Stretching zero-point energy of diselane

Consider the 3 bonds of diselane (SMILES [SeH][SeH]), with the dihedral H–Se–Se–H near 90°, leaving out all other motion: 1 is Se–Se (2.358 Å, a = 1.39 Å⁻¹); 2 and 3 are Se–H (1.475 Å, a = 1.66 Å⁻¹). With Δrᵢ a bond's extension and aᵢ its Morse parameter, let xᵢ = aᵢΔrᵢ ∈ ℝ, pᵢ = −i∂/∂xᵢ and yᵢ = 1 − exp(−xᵢ). Wilson's kinetic matrix and B3LYP/def2-TZVPP force constants, rounded and without couplings under 0.4%, give symmetric matrices g and f. In cm⁻¹, H = p·gp + y·fy, with

p·gp = 0.815p₁² + 46.7(p₂² + p₃²) − 0.11(p₁p₂ + p₁p₃),
y·fy = 25700y₁² + 30100(y₂² + y₃²) + 840(y₁y₂ + y₁y₃).

Bound its lowest eigenvalue E. All claims are about this model, not about experiment.

Bounds, including any figure marked "at least", are rounded outwards (lower ones down, upper ones up); within lower bounds, ε and d·η/2 are rounded up, and the bonds' energies down, while the full N is shrunk slightly. The percentages below come from the printed numbers.

Uncoupled, each bond would be a Morse oscillator with energy √(gᵢᵢfᵢᵢ) − gᵢᵢ/4, in all 144.521852 + 2·1173.934548 = 2492.390948. Since |2gᵢⱼpᵢpⱼ| ≤ ε(gᵢᵢpᵢ² + gⱼⱼpⱼ²) for ε = |gᵢⱼ|/√(gᵢᵢgⱼⱼ), and likewise for f, paying for the cross terms leaves the shares (0.982, 0.991, 0.991) of the gᵢᵢ and (0.968, 0.984, 0.984) of the fᵢᵢ. So E ≥ 140.9 + 2·1159.21 = 2459.32, and with one quantum in bond 1 the next level is at least 2739.93.

Completing a square with any vector field F(x) gives p·gp ≥ div F − F·g⁻¹F. Take F = N(y − η) for a matrix N with diagonal d, so that div F = Σdᵢ(1 − yᵢ), and put η = f⁻¹d/2. What remains is a quadratic form, and

E ≥ tr N − d·η/2 whenever f − Nᵀg⁻¹N ⪰ 0.

For N = diag(142.1, 1184.1, 1184.1) that matrix has the pivots 920, 40.2, 7.37, and E ≥ 2510.3 − 23.41. The choice N = √(gf) makes the matrix vanish. Its trace is half the sum of the harmonic frequencies 289.4, 2371.2, 2371.2, which before their rounding is at least 2515.870303. It has d = (144.66, 1185.61, 1185.61) and η = (0.00217, 0.0197, 0.0197), whose unrounded values give d·η/2 ≤ 23.470990. A rounded version that passes the test exactly is N = [144.65, −0.99, −0.99; 13.68, 1185.57, 0; 13.68, 0, 1185.57], which gives 2492.320.

From above, take the product of exp(−bᵢ(1 − mᵢ)xᵢ + bᵢyᵢ), with b = (177.6, 25.39, 25.39) and means ⟨y⟩ = m = (0.00217, 0.0197, 0.0197). Its energy is 1234.5694 (kinetic) + 1234.3482 (variances) + 23.5559 (m·fm). Ritz's method multiplies it by polynomials in y. Each distance below is to the best opposite bound, 2492.399411 or 2492.399413, relative to the anharmonic correction 23.470990.

method | bound | distance | time
N diagonal | ≥ 2486.89 | 23% | 20 ms
N on bonds that meet (7 entries) | ≥ 2492.3949 | 0.019% | 20 ms
N full (9 entries) | ≥ 2492.399313 | 0.00043% | 2 ms
degree 0 (1 function) | ≤ 2492.474 | 0.32% | 20 ms
degree 2 (10 functions) | ≤ 2492.4007 | 0.0055% | 20 ms
degree 4 (35 functions) | ≤ 2492.399416 | 2.1×10⁻⁵% | 20 ms
degree 6 (84 functions) | ≤ 2492.399413 | 8.5×10⁻⁶% | 20 ms

Temple's inequality, with the variance 0.0002108 at degree 6 and the next level's bound 2739.93, gives E ≥ 2492.399411. That beats the full N. So 2492.399411 ≤ E ≤ 2492.399413 for diselane, and the uncoupled value is too low by at least 0.0084.

Forcing some entries of N to zero, and maximizing its trace again, shows what the 2 kinds of pair with the largest |NᵢⱼNⱼᵢ| are worth; the loss is the fall in the lower bound. Couplings are relative to the geometric mean of the diagonal, and the correlation of the y's is the Ritz state's.

pairs | bonds | in g | in f | correlation | loss
(1,2) (1,3) | Se–Se, Se–H | −0.009 | 0.015 | −0.008 | 3.7
(2,3) | Se–H, Se–H | 0 | 0 | 4×10⁻⁵ | <0.3

For other masses, recalculate the full N, and the Ritz value at degree 6 with b and m adapted to the new g. A deuteron on bond 2 makes g₂₂ = 23.67 and 2156.6043 ≤ E ≤ 2156.6046.

Gaps and ratios use the printed bounds unless stated. Intermediate decimals and uncertified values are each rounded from full precision. The final lower bound is from Temple's inequality. The rounded N that is printed proves less.